Temple's bound for LiHe⁴⁺ as a diatomic

Nuclei 1,2, of charges 3, 2, are fixed on the z axis at 0 and 4. An electron in ℝ³, at distances r₁, r₂ from them, has H = −½Δ − 3/r₁ − 2/r₂ in atomic units. We enclose its ground energy E from a trial function's mean ⟨H⟩ and variance σ².

Bounds are rounded outwards (lower ones down, upper ones up), and gaps come from the printed numbers. Each basis's ⟨H⟩ and Eckart's numerator are rounded up, and ρ and Eckart's denominator down.

The point group is C∞v, and no two sites are equivalent. The distances, which the sums use unrounded, are
site | to 1 | to 2 | others' charge/distance, summed | ⟨H⟩ in its 1s orbital
1 | 0 | 4 | 0.500 | −5.00
2 | 4 | 0 | 0.750 | −2.75

The ground state has no node, so the group leaves it unchanged, and all trial functions below are invariant too. If ρ is at most the next level of that symmetry, then ⟨(H−E)(H−ρ)⟩ ≥ 0, so E ≥ ⟨H⟩ − σ²/(ρ − ⟨H⟩) once ⟨H⟩ < ρ. Birman–Schwinger with N Sturmian shells on each of the 2 sites and a bounded tail certifies these floors under the first three such levels:
N | lowest | second | third | time
2 | −6.73 | −4.51 | −2.36 | 10 ms
4 | −5.79 | −3.39 | −1.95 | 8 ms
6 | −5.41 | −3.01 | −1.87 | 9 ms
8 | −5.22 | −2.88 | −1.83 | 10 ms
12 | −5.09 | −2.80 | −1.81 | 30 ms
20 | −5.027 | −2.768 | −1.790 | 0.2 s
So take ρ = −2.77.

As a first trial function u, add up
2e^(−0.8r₁²) + 10e^(−4r₁²) + 8e^(−25r₁²).
With T = −½Δ and V = T − H, normalized u has ⟨T⟩ = 4.67, ⟨V⟩ = 9.62, ‖Tu‖² = 77.6, 2⟨Tu,Vu⟩ = 199.4 and ⟨V²⟩ = 166.7. So ⟨H⟩ is in [−4.95, −4.94] and σ² = ‖Hu‖² − ⟨H⟩² ≈ 77.6 − 199.4 + 166.7 − 24.4, from unrounded integrals, is at most 20.6, which gives E ≥ −4.95 − 20.6/2.17 ≥ −14.5.

Now give each site Gaussians with exponents 0.2×2.5ʲ, j = 0–31 for s, 1–10 for p, 1–6 for d and 2–4 for f, and keep their combinations of that symmetry; the interval integrals take 0.5 s. Temple uses the Ritz vector, and Lehmann's bound is Temple's maximized over the basis, which grows in j or in angular momentum, whichever gives the smaller σ². The split is the percentage of σ² within 0.04 of a site, from 0.04 to 0.4, and beyond 0.4 (uncertified).
basis | size | ⟨H⟩ | σ² ≤ | split | Temple | Lehmann | its gap/(−E)
s, j≤3 | 8 | −4.564 | 20.0 | 38/54/8 | −15.72 | −11.62 | 141%
s, j≤6 | 14 | −4.986 | 15.2 | 87/13/<1 | −11.85 | −9.13 | 83%
s, j≤10 | 22 | −4.999 | 3.06 | 99/1/<1 | −6.38 | −6.14 | 23%
s, j≤15 | 32 | −4.999 | 0.324 | 99/<1/1 | −5.15 | −5.14 | 2.8%
s, j≤20 | 42 | −4.9999 | 0.0348 | 94/1/5 | −5.016 | −5.016 | 0.32%
s, j≤25 | 52 | −4.99999 | 0.00535 | 62/4/34 | −5.0024 | −5.0024 | 0.048%
s, j≤31 | 64 | −4.999998 | 0.00227 | 10/9/81 | −5.00102 | −5.00099 | 0.020%
sp, j≤31 | 84 | −5.000429 | 0.000536 | 42/7/51 | −5.00067 | −5.00066 | 0.0046%
spd, j≤31 | 96 | −5.000441 | 0.000468 | 48/8/44 | −5.00066 | −5.00064 | 0.0040%
spdf, j≤31 | 102 | −5.000442 | 0.000464 | 48/8/44 | −5.00066 | −5.00064 | 0.0040%
In the last row Temple's bound is 0.000464/2.23 ≈ 0.00021 under ⟨H⟩, and beats the Sturmian floor −5.027.

Raising the top exponent from 1907 to 186265 divides σ² by 9.4 and lifts Temple's bound by 1.2, while the unrounded ⟨H⟩ moves by 6×10⁻⁵. A missing cusp costs variance in proportion to (charge × ψ)² at the site. The best ψ has |ψ| = 2.9 at {1} and |ψ| = 0.00023 at {2}, which, counting every site, predicts shares of 100% and <1%; within 0.04 of the sites, the row s, j≤15 has 100% and <1%.

Leaving out some of the 102 functions moves the two unrounded bounds as follows:
left out | ⟨H⟩ rises by | Lehmann falls by
j>10 | 6.1×10⁻⁵ | 1.1
exponents up to 0.5 | 0.0052 | 0.0054
p | 0.00043 | 0.00034
d | 1.2×10⁻⁵ | 1.7×10⁻⁵
f | 6.2×10⁻⁷ | 1.1×10⁻⁶
those on {1} | 2.2 | no bound is left
those on {2} | 2.2×10⁻⁷ | 7.5×10⁻⁸

With ρ = −4.51 from N = 2, Temple's last gap would be 0.00095 in place of 0.00021. Lehmann's method with two levels under ρ = −1.79 gives E ≥ −5.00058. Its floor for the second level of this symmetry, with the second Ritz value, puts that level in [−2.75606, −2.75580], which is [2.24438, 2.24478] above E. By Eckart's inequality, at most (⟨H⟩ − E)/(ρ − E) ≤ 0.00014/2.23 ≤ 6.3×10⁻⁵ of the last Ritz vector's squared norm lies outside the true state. Altogether −5.00058 ≤ E ≤ −5.000442.